Young-diagram inequalities for an SU(3) strip with one site, two triangles and two squares per cell

For each n ∈ ℤ, the site aₙ has three states (colours), P swaps two sites, and

H = Σₙ [P(aₙ, aₙ₊₁) + P(aₙ, aₙ₊₂) + P(aₙ, aₙ₊₄)].

Bound the ground-state energy per site, e, in exact rationals.

Bounds and percentage ranges are rounded outwards (lower ends down, upper ends up), but values after ≈ are rounded to the nearest. The gap and percentages come from the printed bounds.

Averaged over n, let x = ⟨P(aₙ, aₙ₊₁)⟩, y = ⟨P(aₙ, aₙ₊₂)⟩ and z = ⟨P(aₙ, aₙ₊₄)⟩, so that e = x + y + z. A block here is two groups of sites, with one coupling inside each and one between them. The sum P(A) of all swaps in a group equals Σ(column − row) over the boxes of its Young diagram, which has at most three rows and is written by row lengths. The swaps across are P(A; B) = P(A ∪ B) − P(A) − P(B), and α⊗β → γ gives the diagrams of A, B and A ∪ B. A block's lowest level is a linear inequality on the means, and a linear program combines these.

Single bonds give x ≥ −1, y ≥ −1 and z ≥ −1, so e ≥ −1 − 1 − 1 = −3. Such blocks of three gain nothing in x, y and z alone.

Blocks of four sites:
- P(a₁, a₃; a₂, a₅) is least for [11]⊗[2] → [211], at −2 + 1 − 1 = −2, tied with [2]⊗[11] → [211] and [2]⊗[2] → [22], so 2x + y + z ≥ −2 (the last optimum had −4).
- P(a₁, a₇; a₃, a₅) is least for [11]⊗[2] → [211], at −2 + 1 − 1 = −2, tied with [2]⊗[11] → [211] and [2]⊗[2] → [22], so y + z ≥ −1 (was −2).
Then e = (1/2)(2x + y + z) + (1/2)(y + z) ≥ −1 − 1/2 = −3/2 = −1.5. An optimal point is x = −1/2, y = −1/2, z = −1/2.

Blocks of up to five sites:
- 2P(a₁, a₄, a₇; a₃, a₅) + P(a₃, a₅) is least for [21]⊗[2] → [221], at 2(−2 − 0 − 1) + 1 = −5, tied with [3]⊗[11] → [311], so 4x + 5y + 4z ≥ −5 (was −13/2).
- P(a₁, a₆; a₂, a₅) is least for [11]⊗[2] → [211], at −2 + 1 − 1 = −2, tied with [2]⊗[11] → [211] and [2]⊗[2] → [22], so x + z ≥ −1.
Then e = (1/5)(4x + 5y + 4z) + (1/5)(x + z) ≥ −1 − 1/5 = −6/5 = −1.2. An optimal point is x = −4/5, y = −1/5, z = −1/5.

Blocks of six sites:
- P(a₁, a₃, a₄, a₆, a₉; a₅) is least for [32]⊗[1] → [321], at 0 − 2 = −2, tied with [41]⊗[1] → [411], so 2x + y + 2z ≥ −2 (was −11/5).
Then e = (1/6)(4x + 5y + 4z) + (1/6)(2x + y + 2z) ≥ −5/6 − 1/3 = −7/6 ≈ −1.1667. An optimal point is x = −1/2, y = −1/3, z = −1/3.

All two-group blocks of up to six among nine consecutive sites, with 8 unknowns, stay at −7/6.

From above, take products of antisymmetrized blocks. A swap is −1 inside one, and between blocks its mean is the chance of equal colours. Periods of 1, 2, 3 and 4 sites were searched.
- Single sites, repeated every three sites: give colour 1 to a₁, colour 2 to a₂ and colour 3 to a₃. Then x = 0, y = 0 and z = 0, so e ≤ 0.
- Pairs: nothing lower was found.
- Up to three sites, repeated every three sites: antisymmetrize a₁a₂a₃ in a singlet. Then x = (−2×1 + 1/3)/3 = −5/9, y = (−1 + 2×1/3)/3 = −1/9 and z = 1/3, so e ≤ −1/3 ≈ −0.3333.

Numerically, weighted clusters of 9 sites certify e ≥ −1.001 (6 s), and a matrix-product state of bond dimension 32 certifies e ≤ −0.755 (1 s). The gap between the rational bounds −7/6 and −1/3 is 0.833, about 47% of the best upper bound's depth below the infinite-temperature energy of 1. By the numerical bounds, the rational lower bound's own error is 19 to 50% of that gap.

The matrix-product state has x = −0.384, y = −0.270 and z = −0.101 (uncertified).

With coupling J on the z bonds, e = x + y + Jz. Other blocks then matter too:
- P(a₁, a₄; a₂, a₃) is least for [11]⊗[2] → [211], at −2 + 1 − 1 = −2, tied with [2]⊗[11] → [211] and [2]⊗[2] → [22], so x + y ≥ −1.
- P(a₁, a₂, a₄, a₅, a₇; a₃) is least for [32]⊗[1] → [321], at 0 − 2 = −2, tied with [41]⊗[1] → [411], so 2x + 2y + z ≥ −2.
- P(a₁, a₃, a₄, a₇, a₉; a₅) is least for [32]⊗[1] → [321], at 0 − 2 = −2, tied with [41]⊗[1] → [411], so x + 2y + 2z ≥ −2.

J | optimal x, y, z | e ≥
0 to 1/2 | −4/5, −1/5, 0 | −1
1/2 to 1 | −1/2, −1/3, −1/3 | −5/6 − (1/3)J
1 to 4/3 | −1/3, −1/3, −1/2 | −2/3 − (1/2)J
4/3 to 4 | 0, 0, −1 | −J